Bazley against Temple for masses 1, 1 and 10 and charges −2, −1 and 10

In the 3D continuum (ħ = 1), three particles with masses 1, 1 and 10 and charges −2, −1 and 10 have
H = p₁²/2 + p₂²/2 + p₃²/20 + 2/r₁₂ − 20/r₁₃ − 10/r₂₃.
E is the bottom of the spectrum at zero total momentum, with no exchange symmetry imposed.

Final and intermediate bounds are rounded outwards (lower ones down, upper ones up), with the masses around a fixed centre rounded up. Gaps come from the printed bounds.

1. Bazley's projection. Since p₃² = (p₁ + p₂)² = p₁²/2 − p₂² + 2((1/2)p₁ + p₂)², the kinetic energy is at least that of masses 0.953 and 10/9 around a fixed centre. Without 2/r₁₂ the ground state is exp(−19.06r₁₃ − 100r₂₃/9), at −190.6 − 500/9 = −11077/45, and the next level is 125/3 higher. That alone gives E ≥ −246.16. The bare ground state has ⟨r₁₂⟩ = 3/38.12 + 3/(200/9) − (3·19.06² + 7·19.06·(100/9) + 3·(100/9)²)/(2·(13577/450)³) ≤ 0.1602, so by Cauchy–Schwarz 2/r₁₂ is at least 2/0.1602 times its projector. That lifts this one state and leaves the next level where it is.
E ≥ −11077/45 + min(2/0.1602, 125/3) ≥ −233.68. It also shows that H's second level is at least −204.49.

2. Unscreened exponents. For ψ = exp(−18.2r₁₃ − 9.09r₂₃),
Hψ/ψ = −227.627455 + 0.02/r₁₃ − 0.001/r₂₃ + 2/r₁₂ − 16.5438·cos θ, with θ the angle at 3.
1/r₁₃ has mean and standard deviation 18.2, and 1/r₂₃ has 9.09; cos θ has mean 0 and variance 1/3. These are independent. Particle 2's cloud has the potential 1/r − (9.09 + 1/r)e^(−18.18r), and ⟨1/r₁₂²⟩ = ∫k dk/((1 + k²/1324.96)(1 + k²/330.5124))².
⟨1/r₁₂⟩ = 18.2·9.09·(18.2² + 3·18.2·9.09 + 9.09²)/27.29³ ≈ 7.40889
⟨1/r₁₂²⟩ = 2·165.438²·413.8681/248.6119² − 8·165.438⁴·ln(18.2/9.09)/248.6119³ ≈ 95.7811, so Var(1/r₁₂) ≈ 40.889
⟨1/(r₁₂r₁₃)⟩ = 18.2²·9.09·36.38/27.29² ≈ 147.083, so their covariance is about 12.241
⟨1/(r₁₂r₂₃)⟩ = 9.09²·18.2·45.49/27.29² ≈ 91.8561, so their covariance is about 24.509
⟨cos θ/r₁₂⟩ = 165.438²/27.29³ ≈ 1.3467
H's mean is −227.627455 + 0.02·18.2 − 0.001·9.09 + 2·7.40889, between −212.46 and −212.45, so E ≤ −212.45. Its variance, about (0.02·18.2)² + (0.001·9.09)² + 16.5438²/3 + 4·40.889 + 0.08·12.241 − 0.004·24.509 − 66.1752·1.3467, is at most 166.7.
Temple's inequality, mean − variance/(second level − mean), gives E ≥ −212.46 − 166.7/(212.45 − 204.49) ≥ −233.41.

3. Screened exponents. For ψ = exp(−18r₁₃ − 8r₂₃),
Hψ/ψ = −213.4 − 0.2/r₁₃ − 1.2/r₂₃ + 2/r₁₂ − 14.4·cos θ.
1/r₁₃ has mean and standard deviation 18, and 1/r₂₃ has 8.
⟨1/r₁₂⟩ = 18·8·(18² + 3·18·8 + 8²)/26³ ≈ 6.7182522
⟨1/r₁₂²⟩ = 2·144²·388/260² − 8·144⁴·ln(18/8)/260³ ≈ 79.324884, so Var(1/r₁₂) ≈ 34.190
⟨1/(r₁₂r₁₃)⟩ = 18²·8·34/26² ≈ 130.36686, so their covariance is about 9.4383
⟨1/(r₁₂r₂₃)⟩ = 8²·18·44/26² ≈ 74.982249, so their covariance is about 21.236
⟨cos θ/r₁₂⟩ = 144²/26³ ≈ 1.1798
H's mean is −213.4 − 0.2·18 − 1.2·8 + 2·6.7182522, between −213.17 and −213.16, so E ≤ −213.16. Its variance, about (0.2·18)² + (1.2·8)² + 14.4²/3 + 4·34.190 − 0.8·9.4383 − 4.8·21.236 − 57.6·1.1798, is at most 133.6.
Temple's inequality gives E ≥ −213.17 − 133.6/(213.16 − 204.49) ≥ −228.58.

4. Retuned exponents, aimed at Temple's bound. For ψ = exp(−18.1r₁₃ − 8.35r₂₃),
Hψ/ψ = −218.532875 − 0.09/r₁₃ − 0.815/r₂₃ + 2/r₁₂ − 15.1135·cos θ.
1/r₁₃ has mean and standard deviation 18.1, and 1/r₂₃ has 8.35.
⟨1/r₁₂⟩ = 18.1·8.35·(18.1² + 3·18.1·8.35 + 8.35²)/26.45³ ≈ 6.948381
⟨1/r₁₂²⟩ = 2·151.135²·397.3325/257.8875² − 8·151.135⁴·ln(18.1/8.35)/257.8875³ ≈ 84.65152, so Var(1/r₁₂) ≈ 36.372
⟨1/(r₁₂r₁₃)⟩ = 18.1²·8.35·34.8/26.45² ≈ 136.0729, so their covariance is about 10.307
⟨1/(r₁₂r₂₃)⟩ = 8.35²·18.1·44.55/26.45² ≈ 80.36147, so their covariance is about 22.342
⟨cos θ/r₁₂⟩ = 151.135²/26.45³ ≈ 1.2344
H's mean is −218.532875 − 0.09·18.1 − 0.815·8.35 + 2·6.948381, between −213.08 and −213.07, so E ≤ −213.07. Its variance, about (0.09·18.1)² + (0.815·8.35)² + 15.1135²/3 + 4·36.372 − 0.36·10.307 − 3.26·22.342 − 60.454·1.2344, is at most 119.5.
Temple's inequality gives E ≥ −213.08 − 119.5/(213.07 − 204.49) ≥ −227.01.

Result: −227.01 ≤ E ≤ −213.16. Relative to the trial state's total binding, 213.16, the gaps are 15.5% (no repulsion), 9.6% (Bazley), 9.5% (Temple, unscreened exponents), 7.2% (Temple, screened exponents) and 6.5% (Temple, retuned exponents). A large basis gives −213.33 (uncertified), 13.68 above the lower bound and 0.17 below the upper. By Eckart's inequality, the ground state's weight in exp(−18r₁₃ − 8r₂₃) is at least (213.16 − 204.49)/(227.01 − 204.49) ≥ 0.38.

Second case. Three particles with masses 1, 1 and 10 and charges −3/4, −1 and 10 have
H = p₁²/2 + p₂²/2 + p₃²/20 + 3/(4r₁₂) − 15/(2r₁₃) − 10/r₂₃.

1. Bazley's projection. Since p₃² = (p₁ + p₂)² = −p₁²/3 + p₂²/4 + (3/4)((4/3)p₁ + p₂)², the kinetic energy is at least that of masses 1.04 and 0.976 around a fixed centre. Without 3/(4r₁₂) the ground state is exp(−7.8r₁₃ − 9.76r₂₃), at −117/4 − 48.8 = −78.05, and the next level is 351/16 higher. That alone gives E ≥ −78.05. The bare ground state has ⟨r₁₂⟩ = 3/15.6 + 3/19.52 − (3·7.8² + 7·7.8·9.76 + 3·9.76²)/(2·17.56³) ≤ 0.2536, so by Cauchy–Schwarz 3/(4r₁₂) is at least (3/4)/0.2536 times its projector.
E ≥ −78.05 + min((3/4)/0.2536, 351/16) ≥ −75.093. It also shows that H's second level is at least −56.113.

2. Unscreened exponents. For ψ = exp(−6.82r₁₃ − 9.09r₂₃),
Hψ/ψ = −71.027275 + 0.002/r₁₃ − 0.001/r₂₃ + 3/(4r₁₂) − 6.19938·cos θ, with θ the angle at 3.
1/r₁₃ has mean and standard deviation 6.82, and 1/r₂₃ has 9.09; cos θ has mean 0 and variance 1/3. These are independent. Particle 2's cloud has the potential 1/r − (9.09 + 1/r)e^(−18.18r), and ⟨1/r₁₂²⟩ = ∫k dk/((1 + k²/186.0496)(1 + k²/330.5124))².
⟨1/r₁₂⟩ = 6.82·9.09·(6.82² + 3·6.82·9.09 + 9.09²)/15.91³ ≈ 4.850833
⟨1/r₁₂²⟩ = 2·61.9938²·129.1405/36.1157² − 8·61.9938⁴·ln(9.09/6.82)/36.1157³ ≈ 40.32254, so Var(1/r₁₂) ≈ 16.792
⟨1/(r₁₂r₁₃)⟩ = 6.82²·9.09·25/15.91² ≈ 41.75729, so their covariance is about 8.6746
⟨1/(r₁₂r₂₃)⟩ = 9.09²·6.82·22.73/15.91² ≈ 50.60241, so their covariance is about 6.5083
⟨cos θ/r₁₂⟩ = 61.9938²/15.91³ ≈ 0.95430
H's mean is −71.027275 + 0.002·6.82 − 0.001·9.09 + (3/4)·4.850833, between −67.385 and −67.384, so E ≤ −67.384. Its variance, about (0.002·6.82)² + (0.001·9.09)² + 6.19938²/3 + (9/16)·16.792 + 0.003·8.6746 − 0.0015·6.5083 − 9.29907·0.95430, is at most 13.40.
Temple's inequality, mean − variance/(second level − mean), gives E ≥ −67.385 − 13.40/(67.384 − 56.113) ≥ −68.574.

3. Screened exponents. For ψ = exp(−6.5r₁₃ − 9r₂₃),
Hψ/ψ = −67.7875 − 0.35/r₁₃ − 0.1/r₂₃ + 3/(4r₁₂) − 5.85·cos θ.
1/r₁₃ has mean and standard deviation 6.5, and 1/r₂₃ has 9.
⟨1/r₁₂⟩ = 6.5·9·(6.5² + 3·6.5·9 + 9²)/15.5³ ≈ 4.69320
⟨1/r₁₂²⟩ = 2·58.5²·123.25/38.75² − 8·58.5⁴·ln(9/6.5)/38.75³ ≈ 37.7871, so Var(1/r₁₂) ≈ 15.761
⟨1/(r₁₂r₁₃)⟩ = 6.5²·9·24.5/15.5² ≈ 38.7768, so their covariance is about 8.2710
⟨1/(r₁₂r₂₃)⟩ = 9²·6.5·22/15.5² ≈ 48.2123, so their covariance is about 5.9735
⟨cos θ/r₁₂⟩ = 58.5²/15.5³ ≈ 0.91900
H's mean is −67.7875 − 0.35·6.5 − 0.1·9 + (3/4)·4.69320, between −67.443 and −67.442, so E ≤ −67.442. Its variance, about (0.35·6.5)² + (0.1·9)² + 5.85²/3 + (9/16)·15.761 − 0.525·8.2710 − 0.15·5.9735 − 8.775·0.91900, is at most 12.96.
Temple's inequality gives E ≥ −67.443 − 12.96/(67.442 − 56.113) ≥ −68.587.

4. Retuned exponents, aimed at Temple's bound. For ψ = exp(−6.7r₁₃ − 9.03r₂₃),
Hψ/ψ = −69.536995 − 0.13/r₁₃ − 0.067/r₂₃ + 3/(4r₁₂) − 6.0501·cos θ.
1/r₁₃ has mean and standard deviation 6.7, and 1/r₂₃ has 9.03.
⟨1/r₁₂⟩ = 6.7·9.03·(6.7² + 3·6.7·9.03 + 9.03²)/15.73³ ≈ 4.786674
⟨1/r₁₂²⟩ = 2·60.501²·126.4309/36.6509² − 8·60.501⁴·ln(9.03/6.7)/36.6509³ ≈ 39.27538, so Var(1/r₁₂) ≈ 16.363
⟨1/(r₁₂r₁₃)⟩ = 6.7²·9.03·24.76/15.73² ≈ 40.56305, so their covariance is about 8.4923
⟨1/(r₁₂r₂₃)⟩ = 9.03²·6.7·22.43/15.73² ≈ 49.52473, so their covariance is about 6.3011
⟨cos θ/r₁₂⟩ = 60.501²/15.73³ ≈ 0.94046
H's mean is −69.536995 − 0.13·6.7 − 0.067·9.03 + (3/4)·4.786674, between −67.423 and −67.422, so E ≤ −67.422. Its variance, about (0.13·6.7)² + (0.067·9.03)² + 6.0501²/3 + (9/16)·16.363 − 0.195·8.4923 − 0.1005·6.3011 − 9.07515·0.94046, is at most 11.71.
Temple's inequality gives E ≥ −67.423 − 11.71/(67.422 − 56.113) ≥ −68.459.

Result: −68.459 ≤ E ≤ −67.442. Relative to the trial state's total binding, 67.442, the gaps are 15.7% (no repulsion), 11.3% (Bazley), 1.7% (Temple, unscreened exponents), 1.7% (Temple, screened exponents) and 1.5% (Temple, retuned exponents). A large basis gives −67.511 (uncertified). By Eckart's inequality, the ground state's weight in exp(−6.5r₁₃ − 9r₂₃) is at least (67.442 − 56.113)/(68.459 − 56.113) ≥ 0.917.